Choosing N-representability conditions beyond P, Q and G: one C=S bond and one lone pair of thioacetaldehyde with the three bonds at C2 in one plane

Thioacetaldehyde (C₂H₄S, SMILES CC=S, with its heavy atoms numbered from the left), with the three bonds at C2 in one plane. Bond lengths in Å: C2–S 1.61. We keep 6 electrons in 5 localized RHF/cc-pVDZ orbitals, and freeze the other 26. Filled in the mean field: 1 = σ(C2–S), 2 = π(C2–S), 3 = p(S). Empty: 4 = π*(C2–S), 5 = σ*(C2–S).

H = Σ h_pq E_pq + ½ Σ (pq|rs)(E_pq E_rs − δ_qr E_ps), where E_pq = a_p†a_q + b_p†b_q, and a and b annihilate up and down electrons. Our bounds are for this finite model, defined by these rounded integrals, with h_pq = h_qp, (pq|rs) = (qp|rs) = (rs|pq) and all others zero. All energies are in millihartree.
h11 = −3195, h22 = −2388, h33 = −2319, h44 = −2094, h55 = −2094, h13 = −9, h15 = 36, h24 = 50, h35 = −5
(11|11) = 695, (11|22) = 457, (11|33) = 405, (11|44) = 462, (11|55) = 566, (22|22) = 408, (22|33) = 368, (22|44) = 398, (22|55) = 419, (33|33) = 464, (33|44) = 329, (33|55) = 396, (44|44) = 462, (44|55) = 439, (55|55) = 522
(12|12) = 53, (13|13) = 28, (14|14) = 22, (15|15) = 122, (23|23) = 17, (24|24) = 112, (25|25) = 24, (34|34) = 10, (35|35) = 23, (45|45) = 31
(11|13) = 3, (11|15) = 58, (11|24) = 46, (11|35) = 2, (22|13) = 1, (22|24) = −6, (22|35) = 1, (33|15) = −61, (33|24) = −67, (33|35) = 1, (44|13) = 1, (44|15) = 64, (44|24) = 67, (44|35) = 1, (55|13) = 1, (55|15) = 41, (55|24) = 25, (55|35) = 2
(12|14) = 15, (12|25) = −7, (12|45) = 34, (13|15) = 1, (13|35) = −21, (14|25) = 18, (14|45) = 15, (15|24) = 89, (23|34) = −12

How cheaply can we bound the energy E of the lowest singlet to within 0.2? The variational 2-RDM (two-electron reduced density matrix) lower bound, or bootstrap, is a semidefinite program. Its unknowns are the one- and two-body moments (expectation values), and it minimizes ⟨H⟩ under conditions that the true state meets. The moments that it finds, the minimizer, need not be those of any state. They can be taken real, and averaged over spin rotations and the changes of orbitals' signs that leave H unchanged. We start with the sum rules ⟨N⟩ = 6, ⟨E_pq N⟩ = 6⟨E_pq⟩ and ⟨S²⟩ = 0, and with ⟨O†O⟩ ≥ 0 for every O that removes two electrons (the P condition), adds two (Q) or moves one (G). At each step we try further conditions, going on to larger ones, up to a limit, if none gains much. We shortlist them by their results, and from that list keep the cheapest that meets the target, or else the cheapest that gains at least half as much as the best.

For orbital 1, say, n1 = E11, m1 = 2 − n1, S1 is its spin, and z1, s1 and d1 project on zero, single and double occupation. A configuration lists the number of electrons in each orbital. The upper bound comes from a truncated configuration-interaction (CI) trial state, here CI in the configurations 22200, 20220, 11211, 21210, 02202, 20202, 22002, 00222, 10221, 12201, 22020 and 02220, at −9557.343. Its main configurations, with their weights rounded down, are 22200 95.1%, 20220 2.9%, 11211 1.0%, 21210 0.41%, 02202 0.30%, 20202 0.03%. We build several such states with the help of full CI, which is affordable here, and pick one with a small error. Full CI also guides the search, by showing how much is left to gain. Numbers are computed in floating point unless they are called proved. Proved bounds are rounded outwards. Unproved energies and gains can be off by 1 in their last digit, as we round them so that they add up. Working uses the printed numbers, an expectation value given without working uses the unrounded moments, and a 0 may be a small number rounded.

Step 1. P, Q and G give −9558.723, which leaves a gap of 1.380. We show a few of the moments, rounded, in units of 10⁻⁴. We mostly pick ones that differ a lot from the trial state's, or that a test below depends on.
moment | meaning | trial state | minimizer
m2 | holes in π(C2–S) | 750 | 800
n4 | electrons in π*(C2–S) | 748 | 806
z1 | σ(C2–S) empty | 35 | 40
z3 | p(S) empty | 4 | 9
m1n5 | holes in σ(C2–S) times electrons in σ*(C2–S) | 239 | 274
S3·S4 | spin correlation of p(S) and π*(C2–S) | 0 | −6
E41E52 | electrons from σ(C2–S) to π*(C2–S) and from π(C2–S) to σ*(C2–S) | 212 | 127
Against the trial state, the minimizer changes the terms of H that move no electrons by +2.84. Among the others, it saves most on moving two electrons from σ(C2–S) and π(C2–S) to π*(C2–S) and σ*(C2–S) (−1.20), then a pair from π(C2–S) to π*(C2–S) (−1.19), then a pair from σ(C2–S) to σ*(C2–S) (−1.14).

Erdahl's T1 condition is ⟨O†O + OO†⟩ ≥ 0 for any sum O of products of three annihilators. The three-body terms cancel. T2 is like T1, but for products of a creator followed by two annihilators. The negative eigenvalues of the whole T1 matrix, over spin orbitals, add up to −168 in those units, with most weight on products of the orbitals 124 (19%), 245 (17%), 145 (11%) and 144 (10%). Those of T2 add up to −1155, led by 4†24 (6%), 2†24 (6%), 2†14 (6%) and 4†25 (5%).

To find the numbered tests, we scan thousands of simple inequalities at the minimizer, and pick a few that it breaks, favouring short ones with a large estimated gain. For contrast, we sometimes add one that it meets.

(1) An odd number of electrons in π*(C2–S) leaves a net spin. With Y = n4 − 1 and T = 2 S3 + S4, Y + 2Tz is odd, so its square is at least 1, and averaging over rotations gives 3Y² + 4T² ≥ 3.
⟨Y²⟩ = ⟨1 − n4 + 2 d4⟩ = 10000 − 806 + 2(333) = 9860
⟨T²⟩ = ⟨3 s3 + ¾ s4 + 4 S3·S4⟩ = 3(2) + ¾(140) + 4(−6) = 87
⟨3Y² + 4T² − 3⟩ = 3(9860) + 4(87) − 30000 = −72, which is impossible. The trial state gives 0.

(2) X = n5 − m1, the electrons in σ(C2–S) and σ*(C2–S) less 2, takes integer values, so X² ≥ X.
⟨X⟩ = ⟨n5 − m1⟩ = 198 − 184 = 14
⟨X²⟩ = ⟨m1 + n5 + 2 z1 + 2 d5 − 2 m1n5⟩ = 184 + 198 + 2(40) + 2(47) − 2(274) = 8
⟨½X(X − 1)⟩ = ½(8) − ½(14) = −3, which is impossible. The trial state gives 9.4. Mixing in 3/12.4 ≈ 24% of the trial state would repair it, so alone it can close at most that much of the gap.

T2′ extends T2 by letting each of its two squares add its own single annihilators, on any of the same orbitals, to O. Three sets in braces give the orbitals for each of O's three factors. Doublet or quartet limits O to that spin. We can ask that a few orbitals have a positive reduced density matrix, with only the electron numbers and spins that the other orbitals can complete. Its higher moments are new unknowns, shared with any other condition on those orbitals.
A condition's cost is its number of Lagrange multipliers: one for an equation or inequality, and r(r + 1)/2 for each spin block with r rows, which makes 1000 for P, Q and G. Its least eigenvalue is that of its matrix at the current minimizer, in the moments' units, with a row for each distinct product of operators. Its gain is the rise in the bound when we add it and solve again. A density matrix has a row for each allowed state. Higher moments are chosen to make the least eigenvalue as large as possible, even where kept conditions share them.
To search for good orbitals for a type of condition, we estimate the gains of many choices, solve with up to three of the most promising, and list the best. Other candidates may just take the orbitals of a numbered test. In all we solve with 15 conditions, and list 8.
condition | cost | least eigenvalue | gain
(2) alone | 1 | – | 0.014
density matrix of {1,5} | 15 | −0.38 | 0.014
density matrix of {3,4} | 15 | −0.74 | 0.056
quartet T2 on {1,2,4}†{1,5}{2,5} | 45 | −11 | 0.318
quartet T1 | 55 | 0 | 0.000
density matrix of {2,4,5} | 91 | −1.6 | 0.183
T2′ on {1,5}†{2,4}{2,4} | 139 | −25 | 0.181
T1 on {1,2,4}{1,2,4}{2,4,5} | 163 | −26 | 0.426
We keep quartet T2 on {1,2,4}†{1,5}{2,5}, and the gap falls to 1.062.

Step 2. The unit is now 10⁻⁵.
moment | meaning | trial state | minimizer
d5 | σ*(C2–S) doubly occupied | 397 | 508
m3 | holes in p(S) | 78 | 217
n4 | electrons in π*(C2–S) | 7481 | 7906
S2·S5 | spin correlation of π(C2–S) and σ*(C2–S) | 239 | 255
E42² | a pair from π(C2–S) to π*(C2–S) | −33784 | −34934

The negative eigenvalues of T1 add up to −998, led by 145 (18%), 345 (11%), 124 (11%) and 245 (11%). Those of T2 add up to −7666, led by 4†24 (6%), 5†25 (5%), 2†14 (5%) and 5†45 (5%).

(3) W = 3 S1·S5 − 5 S2·S5 vanishes unless σ*(C2–S) has an unpaired electron. If only orbital 1 has one too, W ≥ −9/4, and if only 2 has, W ≥ −5/4. If both have, W is −½ in the quartet and −3 or 4 in the doublets. So W ≥ −3 s5.
⟨3 s5 + 3 S1·S5 − 5 S2·S5⟩ = 3(938) + 3(−623) − 5(255) = −330, which is impossible. The trial state gives 70.

(4) The spin of σ*(C2–S) can't pair fully with σ(C2–S) and π*(C2–S) at once. They have spin j ≤ 1, and its product with a spin ½ is at least −(j + 1)/2. So S5·(S1 + S4) ≥ −s5.
⟨s5 + S1·S5 + S4·S5⟩ = 938 + (−623) + (−351) = −36, which is impossible. The trial state gives 21.2. So alone it can close at most 36/57.2 ≈ 63% of the gap.

We solve with 16 conditions, and list 10.
condition | cost | least eigenvalue | gain
(4) alone | 1 | – | 0.026
(4) for every choice of orbitals | 30 | – | 0.031
quartet T2 on {2,4,5}†{1,5}{4,5} | 45 | −39 | 0.173
T1 on {5}{1,4}{2,4,5} | 51 | −28 | 0.051
quartet T1 | 55 | 0 | 0.000
(3) for every choice of orbitals | 60 | – | 0.090
density matrix of {1,4,5} | 91 | −5.4 | 0.206
density matrix of {1,2,5} | 91 | −7.0 | 0.193
T2′ on {2,5}†{5}{1,4} | 146 | −34 | 0.069
T1 on {1,2,4}{1,2,4}{2,4,5} | 163 | −99 | 0.232
We keep quartet T2 on {2,4,5}†{1,5}{4,5}, and the gap falls to 0.889.

Step 3. The unit is now 10⁻⁴.
moment | meaning | trial state | minimizer
m2 | holes in π(C2–S) | 750 | 781
n4 | electrons in π*(C2–S) | 748 | 781
m2n4 | holes in π(C2–S) times electrons in π*(C2–S) | 1345 | 1413
E42² | a pair from π(C2–S) to π*(C2–S) | −3378 | −3486
E51² | a pair from σ(C2–S) to σ*(C2–S) | −1142 | −1217

The negative eigenvalues of T1 add up to −74, led by 245 (12%), 145 (11%), 124 (11%) and 125 (10%). Those of T2 add up to −557, led by 4†25 (7%), 2†14 (6%), 4†24 (6%) and 2†24 (4%).

(5) An orbital that is empty or doubly occupied acts as a spin ½ (Anderson's pseudospin), which adding a pair flips. W = ¼[(n1 − 1)(n3 − 1) + (E13² + E31²)] is a product of the pseudospins of σ(C2–S) and p(S). It is ¼ or −¾ if neither is singly occupied, and otherwise 0. So W ≤ ¼(1 − s1).
⟨¼(1 − s1) − W⟩ = ⟨¼ m3 + ½ z1 − ¼ m1m3 − ½ E31²⟩ = ¼(16) + ½(38) − ¼(11) − ½(31) = 4.75, so it holds. The trial state gives 9.

Braces limit O to some orbitals.
We solve with 16 conditions, and list 7.
condition | cost | least eigenvalue | gain
quartet T1 on {1,2,3,4} | 10 | 0.62 | 0.000
density matrix of {1,3} | 15 | −0.72 | 0.005
quartet T2 on {2,4,5}†{1,5}{2,5} | 45 | −2.4 | 0.048
T2′ on {2,4}†{1}{2,4} | 115 | −0.73 | 0.005
T1 on {1,2,4}{1,2,4}{2,4,5} | 163 | −7.8 | 0.153
T2 on {2,4}†{1,5}{2,4} | 172 | −7.2 | 0.245
T1 on {1,2,4,5} | 220 | −7.8 | 0.220
We keep T1 on {1,2,4}{1,2,4}{2,4,5}, and the gap falls to 0.736.

Step 4. The unit is now 10⁻⁵.
moment | meaning | trial state | minimizer
m3 | holes in p(S) | 78 | 210
z3 | p(S) empty | 39 | 97
m3n4 | holes in p(S) times electrons in π*(C2–S) | 46 | 311
S1·S3 | spin correlation of σ(C2–S) and p(S) | 0 | 27
E51E42 | electrons from σ(C2–S) to σ*(C2–S) and from π(C2–S) to π*(C2–S) | −18063 | −18558
Against the trial state, the minimizer changes the terms of H that move no electrons by +1.54. Among the others, it saves most on moving two electrons from σ(C2–S) and π(C2–S) to π*(C2–S) and σ*(C2–S) (−0.84), then a pair from π(C2–S) to π*(C2–S) (−0.42), then a pair from p(S) to σ*(C2–S) (−0.40).

The negative eigenvalues of T1 add up to −574, led by 345 (15%), 145 (14%), 155 (13%) and 115 (10%). Those of T2 add up to −4609, led by 1†34 (7%), 3†12 (5%), 4†24 (4%) and 4†25 (4%).

(6) This tests the spins and occupations of σ(C2–S) and p(S) with the T2′ operators u = a3E31, v = m3a1, w = a3E35 and x = m3a5, writing (u,v) for ⟨u†v + vu†⟩.
(u,u) = ⟨m3 − z3 − 2 S1·S3⟩ = 210 − 97 − 2(27) = 59
(v,v) = ⟨m3 + 2 z3⟩ = 210 + 2(97) = 404
(w,w) = ⟨m3 − z3 − 2 S3·S5⟩ = 210 − 97 − 2(−10) = 133
(x,x) = ⟨m3 + 2 z3⟩ = 210 + 2(97) = 404
(u,v) = ⟨½ m3 + z3⟩ = ½(210) + 97 = 202
(u,w) = ⟨−½ E51m3 + E53E31⟩ = −½(−39) + 3 = 22.5
(u,x) = 0
(v,w) = 0
(v,x) = 0
(w,x) = ⟨½ m3 + z3⟩ = ½(210) + 97 = 202
For O = 6u − 3v − 2w + x, (O,O) = 36(59) + 9(404) + 4(133) + 404 − 36(202) − 24(22.5) + 12(0) + 12(0) − 6(0) − 4(202) = −1924, which is impossible. The trial state gives 0.

(7) The spin of σ(C2–S) can couple to p(S) only while that holds one electron, and S1·S3 is −¾ in a singlet and ¼ in a triplet. So S1·S3 ≤ ¼ s3.
⟨¼ s3 − S1·S3⟩ = ¼(17) − 27 = −22.75, which is impossible. The trial state gives 0.

We solve with 17 conditions, and list 11.
condition | cost | least eigenvalue | gain
(7) alone | 1 | – | 0.018
density matrix of {1,3} | 15 | −12 | 0.025
quartet T1 | 55 | 0 | 0.000
T2′ on {3}†{3}{1,5} | 58 | −33 | 0.021
(6) for every choice of orbitals | 60 | – | 0.019
density matrix of {1,3,5} | 91 | −6.7 | 0.125
density matrices of all pairs | 150 | −12 | 0.026
quartet T2 on {2,4,5}†{1,4,5}{2,4,5} | 171 | −50 | 0.206
T2 on {2,4}†{1,5}{2,4} | 172 | −29 | 0.105
T1 on {1,3,5}{1,3,5}{2,3,4,5} | 379 | −45 | 0.063
T2′ on {1,3,5}†{1,3}{1,5} | 423 | −45 | 0.071
The last addition has raised the gain of the density matrix of {1,3} from 0.005 to 0.025. We keep the density matrix of {1,3,5}, and the gap falls to 0.611.

Step 5.
moment | meaning | trial state | minimizer
m3 | holes in p(S) | 78 | 182
z3 | p(S) empty | 39 | 90
m3n4 | holes in p(S) times electrons in π*(C2–S) | 46 | 235
S2·S3 | spin correlation of π(C2–S) and p(S) | 0 | 14
E51E42 | electrons from σ(C2–S) to σ*(C2–S) and from π(C2–S) to π*(C2–S) | −18063 | −18584

The negative eigenvalues of T1 add up to −420, led by 244 (13%), 155 (12%), 224 (10%) and 124 (9%). Those of T2 add up to −3148, led by 4†24 (7%), 2†24 (6%), 1†24 (6%) and 4†15 (5%).

(8) The spin of π(C2–S) can couple to p(S) only while that holds one electron. So S2·S3 ≤ ¼ s3.
⟨¼ s3 − S2·S3⟩ = ¼(3) − 14 = −13.25, which is impossible. The trial state gives 0.

We solve with 12 conditions, and list 7.
condition | cost | least eigenvalue | gain
(8) alone | 1 | – | 0.011
(8) for every choice of orbitals | 20 | – | 0.011
quartet T1 | 55 | 0 | 0.000
density matrix of {1,2,4} | 91 | −3.1 | 0.089
quartet T2 on {1,2,4,5} | 300 | −50 | 0.211
T1 on {2,3}{4,5}{1,2,3,4,5} | 336 | −23 | 0.029
T2′ on {1,2,4}†{4}{1,2,5} | 396 | −23 | 0.041
We keep quartet T2 on {1,2,4,5}, and the gap falls to 0.400.

Step 6. The unit is now 10⁻⁴.
moment | meaning | trial state | minimizer
m1 | holes in σ(C2–S) | 174 | 180
n5 | electrons in σ*(C2–S) | 184 | 191
S1·S5 | spin correlation of σ(C2–S) and σ*(C2–S) | −62 | −66
E51² | a pair from σ(C2–S) to σ*(C2–S) | −1142 | −1162
E51E42 | electrons from σ(C2–S) to σ*(C2–S) and from π(C2–S) to π*(C2–S) | −1806 | −1868

The negative eigenvalues of T1 add up to −2, led by 245 (19%), 144 (12%), 224 (10%) and 124 (9%). Those of T2 add up to −46, led by 4†24 (17%), 2†24 (13%), 5†15 (5%) and 4†25 (5%).

We solve with 16 conditions, and list 9.
condition | cost | least eigenvalue | gain
quartet T1 | 55 | 0 | 0.000
density matrix of {1,2,4} | 91 | −0.08 | 0.023
density matrices of all pairs | 150 | 0.01 | 0.000
T2′ on {2,4}†{1,5}{2,4} | 336 | −0.09 | 0.000
density matrix of {1,2,4,5} | 475 | −0.36 | 0.317
T2′ on {1,2,3} | 606 | 0.08 | 0.000
all of T1 | 875 | −0.51 | 0.006
T2′ on {1,2,4,5}†{1,4,5}{1,4,5} | 1068 | −1.8 | 0.118
T2 on {1,2,4,5}†{1,2,4}{1,2,4,5} | 2130 | −2.8 | 0.054
We keep the density matrix of {1,2,4,5}, and the gap falls to 0.083.

These six additions cost 1119, and meet the target. Leaving out each addition in turn would lose 0.000, 0.000, 0.000, 0.004, 0.000 and 0.317. So quartet T2 on {1,2,4,5}, the costliest that the target can spare, could now be dropped, which would save 300 and leave a gap of 0.083. For comparison, P, Q and G would leave 0.465 with all of T1 at a cost of 875, or 0.076 with all of T2′ at a cost of 10455.

For the conditions that we kept, the Lagrange multipliers write H as a constant plus terms with nonnegative expectation values (a sum-of-squares certificate, too long to print). Rounding them and the trial state, checking in exact arithmetic and rounding the result outwards proves −9557.427 ≤ E ≤ −9557.342.
Evaluating the certificate in the trial state shows where the remaining gap is, rounded so as to add up: 0.006 in P, 0.007 in Q, 0.006 in G, 0.014 in the density matrix of {1,3,5} and 0.050 in the density matrix of {1,2,4,5}. The other conditions have under 0.001 each. Full CI gives −9557.406, so 0.063 of the gap is the trial state's own error.